The ground-state spin of Mn₁₀ as an elongated square bipyramid

All 10 sites are Mn²⁺ (s = 5/2). H = Σ J Sᵢ·Sⱼ over 20 bonds (model values, cm⁻¹):
J = 4 on 1–2, 1–4, 1–5, 1–9, 2–3, 2–6, 2–9, 3–4, 3–7, 3–9, 4–8, 4–9, 5–6, 5–8, 5–10, 6–7, 6–10, 7–8, 7–10, 8–10
Without diagonalizing, which total spin from 0 to 25 has the least energy E(S)? M is the total Sᶻ.

Bounds, including those in the coupled state's steps, are rounded outwards (lower ones down, upper ones up) unless marked “about”. Differences and the percentage come from the printed bounds.

Lieb–Mattis fails on the loop 1–2–9–1, with its 3 antiferromagnetic bonds. A best collinear state turns 2, 4, 5, 7 down and frustrates 1–9, 3–9, 6–10, 8–10, for an energy −500 + 2×100 = −300 and |M| = 5. Others tie with it at |M| = 0.

S(A) sums the spins on the sites A, and a ⊗ b → c gives the sizes of two spins and of their sum. In a coupled state Sᵢ acts as gᵢS(A) (projection theorem), with g = 1 at first. Joining A to B adds the energy K times the product S(A)·S(B), where K = Σ J gᵢgⱼ over the bonds between them:
  Align S(2,4) to 5: g = 1/2.
  Align S(6,8) to 5: g = 1/2.
  S(6,8) with S₁₀, 5 ⊗ 5/2 → 11/2: product (35.75 − 30 − 8.75)/2 = −1.5, K = 2×4×(1/2) = 4, energy −6; g scales by (30 − 1.5)/35.75 = 114/143 and 29/143.
  S₁ with S(6,8,10), 5/2 ⊗ 11/2 → 8: product (72 − 8.75 − 35.75)/2 = 13.75, K = 0, energy 0; g scales by (8.75 + 13.75)/72 = 5/16 and 11/16.
  S(1,6,8,10) with S₅, 8 ⊗ 5/2 → 11/2: product (35.75 − 72 − 8.75)/2 = −22.5, K = 4×(5/16) + 2×4×(57/208) + 4×(29/208) = 4, energy −90; g scales by (72 − 22.5)/35.75 = 18/13 and −5/13.
  S(2,4) with S₉, 5 ⊗ 5/2 → 11/2: product (35.75 − 30 − 8.75)/2 = −1.5, K = 2×4×(1/2) = 4, energy −6; g scales by (30 − 1.5)/35.75 = 114/143 and 29/143.
  S(2,4,9) with S₇, 11/2 ⊗ 5/2 → 8: product (72 − 35.75 − 8.75)/2 = 13.75, K = 0, energy 0; g scales by (35.75 + 13.75)/72 = 11/16 and 5/16.
  S(1,5,6,8,10) with S₃, 11/2 ⊗ 5/2 → 8: product (72 − 35.75 − 8.75)/2 = 13.75, K = 0, energy 0; g scales by (35.75 + 13.75)/72 = 11/16 and 5/16.
  S(1,3,5,6,8,10) with S(2,4,7,9), 8 ⊗ 8 → 0: product (0 − 72 − 72)/2 = −72, K > 3.4580, energy < −248.97.
So min E ≤ −2×6 − 90 − 248.97 = −350.97, with S = 0. A matrix-product state certifies E(0) ≤ −367.27. Any sector with a lower bound above that is out.

Split H − 20M into solvable pieces and their symmetry images, whose minima add up to a lower bound. M′ is a piece's own M:
  S(1,2,9)² − 5M′ is least at spin 3/2: 3.75 − 5×(3/2) = −3.75 [8 images]
  2 S(1,6)·S(2,5) − 5M′ is least at 5 ⊗ 5 → 2: 2×(−27) − 5×2 = −64; likewise S(1,8)·S(4,5), S(2,7)·S(3,6) and S(3,8)·S(4,7)
Bonds in several pieces get their full J: 2×2 = 4 on 1–2, 1–5, 1–9 (and bonds equivalent by symmetry). The pieces' fields total 4×5 = 20 on every site. Subtract the squares' s(s+1) terms, 210. The sum is −8×3.75 − 4×64 − 210 = −496, so at M = S, E(S) ≥ −496 + 20S. That reaches −367.27 at S ≈ 6.44, and excludes S ≥ 7.

A moment bound minimizes ⟨H⟩ requiring only ⟨O†O⟩ ≥ 0 for spin polynomials O of a given degree (at degree 3, scalars and vectors on connected sites), and that S² acts as S(S+1) in the moments used. Optimality adds two facts about a sector's lowest state: ⟨[H, Sᵢ·Sⱼ×Sₖ]⟩ = 0, and ⟨[O, [H, O]]⟩ ≥ 0 for O = Σ c Sᵢ·Sⱼ. Certified bounds on E(S) (costs are for S = 0), with a dash where one wasn't run:
S | multiplets | degree 1 (8 moments, <0.1 s) ≥ | degree 2 (114, <0.1 s) ≥ | + optimality (114, 0.1 s) ≥ | + degree 3 (739, 1 s) ≥ | trial ≤
0 | 70,146 | −455.01 | −370.64 | −369.92 | −367.68 | −367.27
1 | 204,050 | −453.01 | −368.65 | −368.05 | −365.99 | −365.33
2 | 319,725 | −449.01 | −364.65 | – | – | –
3 | 407,925 | −443.01 | −358.61 | – | – | –
4 | 463,155 | −435.01 | −350.53 | – | – | –
5 | 484,155 | −425.01 | −340.31 | – | – | –
6 | 473,670 | −412.85 | −326.89 | – | – | –
The spins not listed are already excluded.

Degree 1 removes none; degree 2 removes S = 2 to 6; optimality removes none; degree 3 removes S = 1. E(0) is enclosed to 0.41 cm⁻¹ (0.11% of 367.27). So the ground state has S = 0. The lowest level of another spin lies between −365.99 + 367.27 = 1.28 and −365.33 + 367.68 = 2.35 cm⁻¹ higher. In H − hM, no higher spin crosses before h = 1.28 cm⁻¹, about 1.4 T at g = 2 (0.9337 cm⁻¹ per tesla).

Uncertified, symmetrized ⟨Sᵢ·Sⱼ⟩ at S = 0 in the last relaxation (trial state in brackets), for one bond of each symmetry class: −5.91 (−5.92) on 1–2, −6.89 (−6.89) on 1–5, −2.13 (−2.11) on 1–9.